Proving Temple's hypothesis for ¹A₁, ³B₂ and ¹B₂ in Li₂H₂⁶⁺ (butterfly, R = 1.25 bohr)

Two electrons move in the continuum around fixed nuclei: two equilateral triangles of side R share the edge H(1)–H(2) and have their tips at Li(1) and Li(2), with a dihedral angle of 120°, where R = 1.25. In atomic units Ĥ = h₁ + h₂ + 1/r₁₂, with h = −∇²/2 − 1/r_H(1) − 1/r_H(2) − 3/r_Li(1) − 3/r_Li(2). Energies omit the nuclear repulsion, 1/1.25 + 4·3/1.25 + 9/1.875 = 15.2. The point group is C2v, with H(1) at (0.63, 0, −0.41), H(2) at (−0.63, 0, −0.41), Li(1) at (0, 0.94, 0.14) and Li(2) at (0, −0.94, 0.14). In each of the sectors ¹A₁ (totally symmetric), ³B₂ (transforming like y) and ¹B₂, the levels are E₀ ≤ E₁ ≤ …, with each multiplet counted once. How much repulsion must a bound on E₁ keep for Temple's inequality to bound E₀?

Bounds are rounded outwards (lower ones and ρ down, upper ones up). Gaps and widths come from the printed numbers, and the gaps are rounded up.

For a normalized ψ of K symmetrized correlated Gaussians, λ = ⟨Ĥ⟩ is an upper bound and r = (Ĥ − λ)ψ is the residual. If λ < ρ ≤ E₁, then (Ĥ − E₀)(Ĥ − ρ) ≥ 0, which gives Temple's E₀ ≥ λ − ‖r‖²/(ρ − λ). Even with half its kinetic energy, h is certified to stay above −14.1. So with T the electrons' kinetic energy and any s > 0, Ĥ + c ≥ (T + s)/2 for c = 28.2 + s/2. Dividing the product by Ĥ + c discounts the residual's short wavelengths, and gives the weighted bound E₀ ≥ λ − μ(ρ + c)/(ρ − λ) for a certified μ ≥ 2⟨r|(T + s)⁻¹|r⟩. Both norms are rounded up far enough to cover the rounding of λ.

The states of h below −2.06 are counted by the eigenvalues above 1 of its Birman–Schwinger kernel. Expanding that in 1540 Sturmians, with a bound on the rest, shows that eigenvalue number 18 is at most 0.972, so there are only 17: 8×a₁ + 4×b₂ + 4×b₁ + a₂. Gaussian orbitals |i⟩ approximate those, and 5×a₁ + 3×b₂ + a₂ + 2×b₁ more, marked °, allow for correlation. Bounds on their residuals prove h ≥ Σ eᵢ|i⟩⟨i| − 2.06(1 − P), where P projects on all 28. These are the main ones used below, with their radius about the centre of charge, their mean inverse distance from each kind of centre (which shows where they sit) and their e:

orbital | √⟨r²⟩ | ⟨1/r_H(1)⟩ | ⟨1/r_Li(1)⟩ | e
1a₁ | 0.985 | 0.92 | 1.65 | −8.008
1b₂ | 1.07 | 0.81 | 1.84 | −7.596
2a₁ | 1.07 | 1.25 | 1.08 | −5.104
3a₁ | 1.3 | 0.76 | 0.86 | −4.182
3b₂ | 2.1 | 0.51 | 0.69 | −3.044
6a₁ | 2.4 | 0.56 | 0.52 | −2.455
4b₂ | 1.9 | 0.61 | 0.71 | −2.361
6b₂° | 2.0 | 0.63 | 1.08 | −1.409
7b₂° | 1.6 | 0.75 | 1.51 | −0.897
12a₁° | 1.8 | 0.84 | 1.38 | −0.771

Without repulsion a configuration has its bare energy, the sum of its e. A state with an electron outside P is only known to lie above −8.008 − 2.06 = −10.068, a ceiling on every bound from these orbitals. Bazley's projection restores part of the repulsion: by Cauchy–Schwarz, 1/r₁₂ is at least the operator that is (Q r₁₂ Q)⁻¹ on a set Q of configurations and 0 elsewhere, so that replacement lowers every level. A bound is set either by an eigenvalue of the matrix inside Q or by something left outside. Q starts from the lowest two configurations. Each later step adds the lowest one outside if that holds the bound down, and otherwise the one that gains most at that step. The first few give a certificate: with their bare energies D on a diagonal and a rounded matrix M ≥ Q r₁₂ Q, completing squares in D + M⁻¹ − x leaves as many negative ones as there are eigenvalues below x. That is done with the exact M⁻¹ and shown rounded, without terms under 0.0005, and rounding M and x can leave it a little below the table's row for the same configurations. The conclusions use each table's last row, and not these short certificates. Each table also shows how far below λ the two bounds on E₀ fall with that ρ, rounded up.

¹A₁ has 13·14/2 (a₁⊗a₁) + 7·8/2 (b₂⊗b₂) + 6·7/2 (b₁⊗b₁) + 2·3/2 (a₂⊗a₂) = 143 configurations. With K = 256 (110 s), λ = −15.1356176, ‖r‖² = 0.320, s = 5, c = 30.7 and μ = 2.44×10⁻⁶.

added to Q | its bare energy | ρ set by | ρ | ρ − λ | Temple gap | weighted gap
nothing |  | (1b₂)² | −15.192 | −0.0563824 | no bound | no bound
(1a₁)² | −8.008 − 8.008 = −16.016 | (1b₂)² | −15.192 | −0.0563824 | no bound | no bound
(1b₂)² | −7.596 − 7.596 = −15.192 | Q's matrix | −14.109 | 1.0266176 | 0.312 | 0.0000395
1a₁ 2a₁ | −8.008 − 5.104 = −13.112 | Q's matrix | −14.076 | 1.0596176 | 0.302 | 0.0000383
1b₂ 3b₂ | −7.596 − 3.044 = −10.640 | Q's matrix | −14.060 | 1.0756176 | 0.298 | 0.0000378
1b₂ 6b₂° | −7.596 − 1.409 = −9.005 | Q's matrix | −14.047 | 1.0886176 | 0.294 | 0.0000374
(2a₁)² | −5.104 − 5.104 = −10.208 | Q's matrix | −14.036 | 1.0996176 | 0.292 | 0.0000370
all 143 |  | Q's matrix | −13.913 | 1.2226176 | 0.262 | 0.0000336

In this order it takes two configurations to lift ρ above λ. For the first three, with x = −14.077:

rows of M | rows of M⁻¹, to four decimals | diagonal of D + M⁻¹ − x
1.241  −0.525  0.068 | 0.9735  0.4029  0.0501 | −0.9655
−0.525  1.309  −0.325 | 0.4029  0.9815  0.2255 | −0.1335
0.068  −0.325  1.293 | 0.0501  0.2255  0.8274 | 1.7924

The quadratic form is about 1.792(v₃ + 0.028v₁ + 0.126v₂)² − 0.967(v₁ − 0.410v₂)² + 0.0008v₂². Outside Q nothing is below 1a₁ 3a₁ at −12.190, so E₁ ≥ −14.077, against the table's −14.076.

³B₂ has 13·7 (a₁⊗b₂) + 6·2 (b₁⊗a₂) = 103 configurations. With K = 128 (27 s), λ = −14.9962739, ‖r‖² = 0.428, s = 5, c = 30.7 and μ = 6.02×10⁻⁶.

added to Q | its bare energy | ρ set by | ρ | ρ − λ | Temple gap | weighted gap
nothing |  | 1b₂ 2a₁ | −12.700 | 2.2962739 | 0.187 | 0.0000472
1a₁ 1b₂ | −8.008 − 7.596 = −15.604 | 1b₂ 2a₁ | −12.700 | 2.2962739 | 0.187 | 0.0000472
1b₂ 2a₁ | −7.596 − 5.104 = −12.700 | Q's matrix | −12.026 | 2.9702739 | 0.145 | 0.0000379
2a₁ 3b₂ | −5.104 − 3.044 = −8.148 | Q's matrix | −12.017 | 2.9792739 | 0.144 | 0.0000378
2a₁ 6b₂° | −5.104 − 1.409 = −6.513 | Q's matrix | −12.009 | 2.9872739 | 0.144 | 0.0000377
1b₂ 6a₁ | −7.596 − 2.455 = −10.051 | Q's matrix | −12.003 | 2.9932739 | 0.143 | 0.0000377
1a₁ 4b₂ | −8.008 − 2.361 = −10.369 | Q's matrix | −11.999 | 2.9972739 | 0.143 | 0.0000376
all 103 |  | Q's matrix | −11.960 | 3.0362739 | 0.141 | 0.0000372

Dropping the repulsion already gives ρ > λ. For the first three, with x = −12.018:

rows of M | rows of M⁻¹, to four decimals | diagonal of D + M⁻¹ − x
1.806  −0.255  −0.010 | 0.5674  0.0965  0.0114 | −3.0186
−0.255  1.525  −0.212 | 0.0965  0.6807  0.0634 | −0.0013
−0.010  −0.212  2.292 | 0.0114  0.0634  0.4422 | 4.3122

The quadratic form is about 4.312(v₃ + 0.003v₁ + 0.015v₂)² − 3.019(v₁ − 0.032v₂)² + 0.0008v₂². Outside Q nothing is below 1b₂ 3a₁ at −11.778, so E₁ ≥ −12.018, against the table's −12.017.

¹B₂ has 13·7 (a₁⊗b₂) + 6·2 (b₁⊗a₂) = 103 configurations. With K = 256 (110 s), λ = −13.9385758, ‖r‖² = 0.273, s = 5, c = 30.7 and μ = 3.43×10⁻⁶.

added to Q | its bare energy | ρ set by | ρ | ρ − λ | Temple gap | weighted gap
nothing |  | 1b₂ 2a₁ | −12.700 | 1.2385758 | 0.221 | 0.0000499
1a₁ 1b₂ | −8.008 − 7.596 = −15.604 | 1b₂ 2a₁ | −12.700 | 1.2385758 | 0.221 | 0.0000499
1b₂ 2a₁ | −7.596 − 5.104 = −12.700 | Q's matrix | −11.882 | 2.0565758 | 0.133 | 0.0000314
1b₂ 6a₁ | −7.596 − 2.455 = −10.051 | Q's matrix | −11.871 | 2.0675758 | 0.133 | 0.0000313
1a₁ 4b₂ | −8.008 − 2.361 = −10.369 | Q's matrix | −11.861 | 2.0775758 | 0.132 | 0.0000312
1a₁ 7b₂° | −8.008 − 0.897 = −8.905 | Q's matrix | −11.846 | 2.0925758 | 0.131 | 0.0000310
1b₂ 12a₁° | −7.596 − 0.771 = −8.367 | Q's matrix | −11.834 | 2.1045758 | 0.130 | 0.0000308
all 103 |  | Q's matrix | −11.772 | 2.1665758 | 0.127 | 0.0000300

Dropping the repulsion already gives ρ > λ. For the first three, with x = −11.873:

rows of M | rows of M⁻¹, to four decimals | diagonal of D + M⁻¹ − x
0.755  −0.205  −0.035 | 1.3869  0.2232  0.0383 | −2.3441
−0.205  1.310  −0.210 | 0.2232  0.8097  0.0715 | −0.0173
−0.035  −0.210  2.488 | 0.0383  0.0715  0.4085 | 2.2305

The quadratic form is about −2.344(v₁ − 0.095v₂ − 0.016v₃)² + 2.231(v₃ + 0.034v₂)² + 0.0015v₂². Outside Q nothing is below 1b₂ 3a₁ at −11.778, so E₁ ≥ −11.873, against the table's −11.871.

Below, E₀ is enclosed by λ and the smallest gap. Separate Ritz calculations bound E₁ from above. The width of E₀'s enclosure is given relative to the ionization energy (the ion's ground energy, from a separate trial function, less this level's upper bound: −8.001 + 15.135 = 7.134 for ¹A₁, −8.001 + 14.996 = 6.995 for ³B₂, −8.001 + 13.938 = 5.937 for ¹B₂).

sector | leading configurations of E₀ → E₁ (uncertified) | E₀ | width | E₁ | E₁ − E₀
¹A₁ | (1a₁)² (80%) → (1b₂)² (76%) | [−15.1356512, −15.1356176] | 0.00047% | [−13.913, −13.782] | [1.222, 1.354]
³B₂ | 1a₁ 1b₂ (over 99%) → 1b₂ 2a₁ (98%) | [−14.9963111, −14.9962739] | 0.00053% | [−11.96, −11.932] | [3.036, 3.065]
¹B₂ | 1a₁ 1b₂ (96%) → 1b₂ 2a₁ (89%) | [−13.9386058, −13.9385758] | 0.00051% | [−11.772, −11.690] | [2.166, 2.249]

The second Ritz value of ψ's Gaussians, −11.899 in ³B₂ and −11.642 in ¹B₂, is above E₁ and would be a false ρ. The lowest triplet is ³B₂, as the same methods give ³A₁ ≥ −12.345, ³B₁ ≥ −11.960 and ³A₂ ≥ −11.549.